Two-sided bounds for a Dirac particle in the cut-off Coulomb potential

In the continuum in two dimensions (ħ = c = 1, unit mass), the radial Dirac equations are G′ + κG/r = (1 + E − V)F and F′ − κF/r = (1 − E + V)G, with V = −1.2/(r + 1). Bound the lowest level above −1 for κ = −1/2, κ = −3/2 and κ = 1/2. Errors are relative to the binding energy 1 − E.

Bounds are rounded outwards (lower ones down, upper ones up). Errors come from the printed numbers.

Eliminating F shows that Q = ∫[(G′ + κG/r)²/(1 + E − V) + (1 − E + V)G²] dr vanishes on an eigenfunction. Its denominator is positive for E > −1, as V ≤ 0. Completing the square with any guess y(r) for −F/G gives Q ≥ ∫(1 + y²)(L − E)G² dr, where L = V + (1 − y² + y′ − 2κy/r)/(1 + y²). So E ≥ inf L. Since Q falls as E rises, any G with Q < 0 at a trial energy under 1 puts a level below it (Talman's minimax). Averages are taken in G². From a simple start, and with coefficients from convex optimization, each step adds the term that does best and can be rounded and proved in interval arithmetic, with near ties going to the shorter formula. A few of the others, picked by rank, are compared with it, using unrounded and uncertified optima. The tables give L at a few radii, the lower bound's error, and the time to round and prove it. Errors are measured from the middle of a validated node count's interval.

Take κ = −1/2.
1. With y = 0.3, L = V + (0.91 + 0.3/r)/1.09 ≥ 0.509, tightest at r ≈ 0.92.
2. Adding r/(1 + r) removes 94% of the error. That gain would be 98% as large with e^(−r) and 49% with r e^(−2r). The constant drops out. With y = 0.44r/(1 + r), y′ + y/r = 0.44(2 + r)/(1 + r)² and L ≥ 0.62, tightest at r ≈ 1.5.
3. Adding r/(25 + r²) removes 92% of the error. That gain would be 98% as large with r e^(−0.2r) and 3.0% with r e^(−5r). With y = 0.398r/(1 + r) + 0.413r/(25 + r²), y′ + y/r = 0.398(2 + r)/(1 + r)² + 20.65/(25 + r²)² and L ≥ 0.62611, tightest at r ≈ 0.76 and 2.8.
4. Adding r/(0.25 + r²) removes 37% of the error. That gain would be 92% as large with r/(2 + r) and 8.8% with r/√(0.0025 + r²). With y = 0.402r/(1 + r) + 0.376r/(25 + r²) − 0.00087r/(0.25 + r²), y′ + y/r = 0.402(2 + r)/(1 + r)² + 18.8/(25 + r²)² − 0.00696/(1 + 4r²)² and L ≥ 0.62631, tightest at r ≈ 0.21, 0.90 and 2.5.
A node count gives 0.626651 < E < 0.626652.
step | L(0.2) | L(0.68) | L(1.5) | L(2.8) | L(5) | error | time
1 | 1.211 | 0.525 | 0.538 | 0.617 | 0.690 | 32% | 10 ms
2 | 0.6579 | 0.6292 | 0.6200 | 0.6263 | 0.6384 | 1.8% | 40 ms
3 | 0.62825 | 0.62614 | 0.62660 | 0.62613 | 0.63096 | 0.15% | 80 ms
4 | 0.62633 | 0.62639 | 0.62646 | 0.62636 | 0.63163 | 0.091% | 0.2 s
G = √r e^(−0.54r) has ⟨V⟩ ≈ −0.503990 and ⟨0.54²/(1.6337 − V)⟩ ≈ 0.137648, whose sum is below −0.3663, so E ≤ 0.6337 (1.9%). G = √r e^(−0.646√(r² + 0.64)) has ⟨V⟩ ≈ −0.5135436 and ⟨(0.646r/√(0.64 + r²))²/(1.62689 − V)⟩ ≈ 0.1404268, whose sum is below −0.37311, so E ≤ 0.62689 (0.064%). The Schrödinger equation gives about 0.62952, rest mass included, which these bounds exclude even without the node count.

Take κ = −3/2. As V ≥ −1.2/r, E ≥ √(1 − (1.2/1.5)²) ≥ 0.600 (144%).
1. With y = 0.24, L = V + (0.9424 + 0.72/r)/1.0576 ≥ 0.817, tightest at r ≈ 3.1.
2. Adding e^(−0.5r) removes 92% of the error. That gain would be 98% as large with 1/(1 + r). With y = 0.252 − 0.172e^(−0.5r), y′ + 3y/r = 0.756/r + 0.086(r − 6)e^(−0.5r)/r and L ≥ 0.8345, tightest at r ≈ 1.6 and 4.5.
3. Adding 1/(1 + r) removes 65% of the error. That gain would be 85% as large with r e^(−r). With y = 0.28 − 0.05e^(−0.5r) − 0.2266/(1 + r), y′ + 3y/r = 0.84/r + 0.025(r − 6)e^(−0.5r)/r − 0.2266(3 + 2r)/(r(1 + r)²) and L ≥ 0.83556, tightest at r ≈ 4.0.
A node count gives 0.8361247 < E < 0.8361248.
step | L(1) | L(2.2) | L(3.9) | L(6.2) | L(10) | error | time
1 | 0.972 | 0.826 | 0.821 | 0.834 | 0.850 | 12% | 10 ms
2 | 0.8419 | 0.8354 | 0.8347 | 0.8359 | 0.8439 | 0.99% | 90 ms
3 | 0.83564 | 0.83604 | 0.83557 | 0.83650 | 0.83987 | 0.34% | 0.1 s
G = r^(3/2) e^(−0.46r) has ⟨V⟩ ≈ −0.2640952 and ⟨0.46²/(1.8369 − V)⟩ ≈ 0.1009886, whose sum is below −0.1631, so E ≤ 0.8369 (0.47%). G = r^1.7 e^(−0.525r) has ⟨V⟩ ≈ −0.26756416 and ⟨(0.2/r − 0.525)²/(1.836165 − V)⟩ ≈ 0.10372859, whose sum is below −0.163835, so E ≤ 0.836165 (0.025%).

Take κ = 1/2.
1. With y = −0.67/r + 0.17, y′ − y/r = 1.34/r² − 0.17/r and L ≥ 0.783, tightest at r ≈ 0 and 2.5.
2. Adding 1/(1 + r) removes 96% of the error. That gain would be 97% as large with e^(−0.5r). With y = −0.58/r + 0.296 − 0.694/(1 + r), y′ − y/r = 1.16/r² − 0.296/r + 0.694(1 + 2r)/(r(1 + r)²) and L ≥ 0.8205, tightest at r ≈ 0.93 and 3.6.
3. Adding r/(2 + r) removes 99% of the error. That gain would be 87% as large with r/√(25 + r²). With y = −0.66/r + 0.0375 − 0.2201/(1 + r) + 0.274932r/(2 + r), y′ − y/r = 1.32/r² − 0.0375/r + 0.2201(1 + 2r)/(r(1 + r)²) − 0.274932r/(2 + r)² and L ≥ 0.822097, tightest at r ≈ 0.70, 2.7 and 11.
A node count gives 0.8221086 < E < 0.8221087.
step | L(0.6) | L(1.8) | L(3.4) | L(5.6) | L(9) | error | time
1 | 1.118 | 0.799 | 0.792 | 0.825 | 0.860 | 22% | 60 ms
2 | 0.8282 | 0.8222 | 0.8206 | 0.8218 | 0.8249 | 0.90% | 0.2 s
3 | 0.822110 | 0.822106 | 0.822099 | 0.822101 | 0.822098 | 0.0065% | 0.2 s
G = r^(3/2) e^(−0.52r) has ⟨V⟩ ≈ −0.2887939 and ⟨(2/r − 0.52)²/(1.82238 − V)⟩ ≈ 0.1111680, whose sum is below −0.17762, so E ≤ 0.82238 (0.15%). G = r^1.61 e^(−0.552r) has ⟨V⟩ ≈ −0.28785900 and ⟨(2.11/r − 0.552)²/(1.822129 − V)⟩ ≈ 0.10998769, whose sum is below −0.177871, so E ≤ 0.822129 (0.011%).

Without the node counts, the best bounds above put E(−3/2) − E(−1/2) between 0.2086 and 0.2099, and E(1/2) − E(−3/2) between −0.01407 and −0.01343, which fixes the sign of this spin–orbit splitting.